The first gap of a non-separable two-dimensional optical lattice, without searching the zone

An atom in the infinite continuum has H = −(∂x² + 1.5∂y²) + V, of period 2π in each coordinate, with

V = −0.8 C₁ − 0.6 C₂ − 0.2 C₃
C₁ = cos x
C₂ = cos y
C₃ = cos x cos y

All quantities are dimensionless, and Eₙ(k) is the nth Bloch level. Bound Δ = min E₂(k) − max E₁(k).

Bounds are rounded outwards (lower ones down, upper ones up). Percentages and bounds on Δ come from the printed numbers.

First compare with separable potentials. For factors in [−1, 1], a product falls short of 1 by at most the sum of their shortfalls, and is at most the mean of their squares. Both bounds are exact at the origin:

−1 + cos x + cos y ≤ C₃ ≤ 1/2 + (1/4) cos 2x + (1/4) cos 2y
V ≥ V₋ = −0.1 − 0.8 cos x − 0.05 cos 2x − 0.6 cos y − 0.05 cos 2y
V ≤ V₊ = 0.2 − cos x − 0.8 cos y

Their bands are sums of one-dimensional bands, whose edges are periodic or antiperiodic levels. Leaving out the constants:

axis | V₋: band 1 starts above | V₋: band 2 starts above | V₊: band 1 ends below
x | −0.269 | 0.564 | −0.347
y | −0.116 | 0.646 | −0.071

So E₁ ≤ 0.2 − 0.347 − 0.071 = −0.218 and, exciting along y, E₂ ≥ −0.1 − 0.269 + 0.646 = 0.277. That proves Δ ≥ 0.495.

Next put walls at x, y = ±π. Every Bloch state is allowed by free (Neumann) walls, and every state within hard (Dirichlet) walls obeys any Bloch condition. So at all k, E₂ is at least the second free level N₂, and E₁ at most the first hard level D₁. The box's states separate by parity. Term by term, V ≥ v = −(0.8×1 + 0.6×1 + 0.2×1) = −1.6.

The factor cosⁿ(x/2) vanishes on the walls, and has ⟨−∂x²⟩ = n²/(8n − 4) and ⟨cos hx⟩ = n!²/[(n − h)!(n + h)!]. The product with n = 2 and 1 has kinetic energy 1/3 + 3/8, and ⟨C₁⟩ = 2/3, ⟨C₂⟩ = 1/2 and ⟨C₃⟩ = 1/3. So D₁ ≤ −0.191.

N₂ is the least of the second all-even free level and the other parities' lowest ones. To see how one is bounded, take the lowest that is odd only in y.

function | kinetic energy t | mean square
f₁ = sin(y/2) | 0.375 | 1/2
f₂ = cos x sin(y/2) | 1.375 | 1/4
f₃ = sin(3y/2) | 3.375 | 1/2
f₄ = cos 2x sin(y/2) | 4.375 | 1/4
f₅ = cos x sin(3y/2) | 4.375 | 1/4
f₆ = cos 2x sin(3y/2) | 7.375 | 1/4

C₁f₁ = f₂
C₂f₁ = −(1/2) f₁ + (1/2) f₃
C₃f₁ = −(1/2) f₂ + (1/2) f₅
Vf₁ = 0.3 f₁ − 0.7 f₂ − 0.3 f₃ − 0.1 f₅
C₁f₂ = (1/2) f₁ + (1/2) f₄
C₂f₂ = −(1/2) f₂ + (1/2) f₅
C₃f₂ = −(1/4) f₁ + (1/4) f₃ − (1/4) f₄ + (1/4) f₆
Vf₂ = −0.35 f₁ + 0.3 f₂ − 0.05 f₃ − 0.35 f₄ − 0.3 f₅ − 0.05 f₆

Orthogonal to f₁ and f₂, H ≥ t + v ≥ 3.375 − 1.6 = 1.775. So E = 0.38 is a lower bound if the Schur complement of H − E on f₁ and f₂ is nonnegative. Each other function lowers that by at most the product of its couplings over t + v − E, which leaves 1/2 × [[a, b], [b, c]], with
a = 0.295 − 0.09/1.395 − 0.005/2.395 ≥ 0.228
c = 0.6475 − 0.0025/1.395 − 0.10625/2.395 − 0.00125/5.395 ≥ 0.601
|b| = |−0.35 − 0.015/1.395 − 0.015/2.395| ≤ 0.368
As a > 0 and ac ≥ b², this level is at least 0.38. That is above the 0.277 from V₋.

In large bases of sines and cosines, Ritz's method and a Schur complement, with V ≥ −1.6 on the omitted functions, give:

walls | first function | its energy | lowest level | second level
free | 1 | 0 | [−0.419, −0.418] | [1.107, 1.108]
free | sin(y/2) | 0.675 | [0.42001, 0.42002] | –
free | sin(x/2) | 0.65 | [0.455, 0.456] | –
free | sin(x/2) sin(y/2) | 1.275 | [1.175, 1.176] | –
hard | cos(x/2) cos(y/2) | −0.125 | [−0.24575, −0.24574] | –

So N₂ ≥ 0.42001, from the sin(y/2) level, D₁ ≤ −0.24574, and Δ ≥ 0.66575. Conversely, E₂ ≤ 0.42002 at k = (0, 1/2) and E₁ ≥ −0.24575 at (1/2, 1/2), so Δ ≤ 0.66577. Reflected in the walls, a box's states are Bloch states, and here the walls lose nothing within the precision. Smaller bases, with at least one function for each level, fall short of that upper bound on Δ as follows.

kinetic energy up to | free functions | N₂ ≥ | D₁ ≤ | Δ ≥ | relative shortfall | time
1 | 5 | −0.46 | −0.12 | −0.34 | 151% | 75 ms
2.5 | 10 | 0.38 | −0.12 | 0.50 | 25% | 82 ms
5 | 17 | 0.4198 | −0.2410 | 0.6608 | 0.75% | 49 ms
10 | 33 | 0.42000 | −0.24572 | 0.66572 | 0.0075% | 34 ms

Moving one pair of walls to 0 and 2π gives N₂ ≥ −0.379 and D₁ ≤ 0.628 for x; N₂ ≥ −0.282 and D₁ ≤ 0.474 for y. Each of these fails to separate the bands.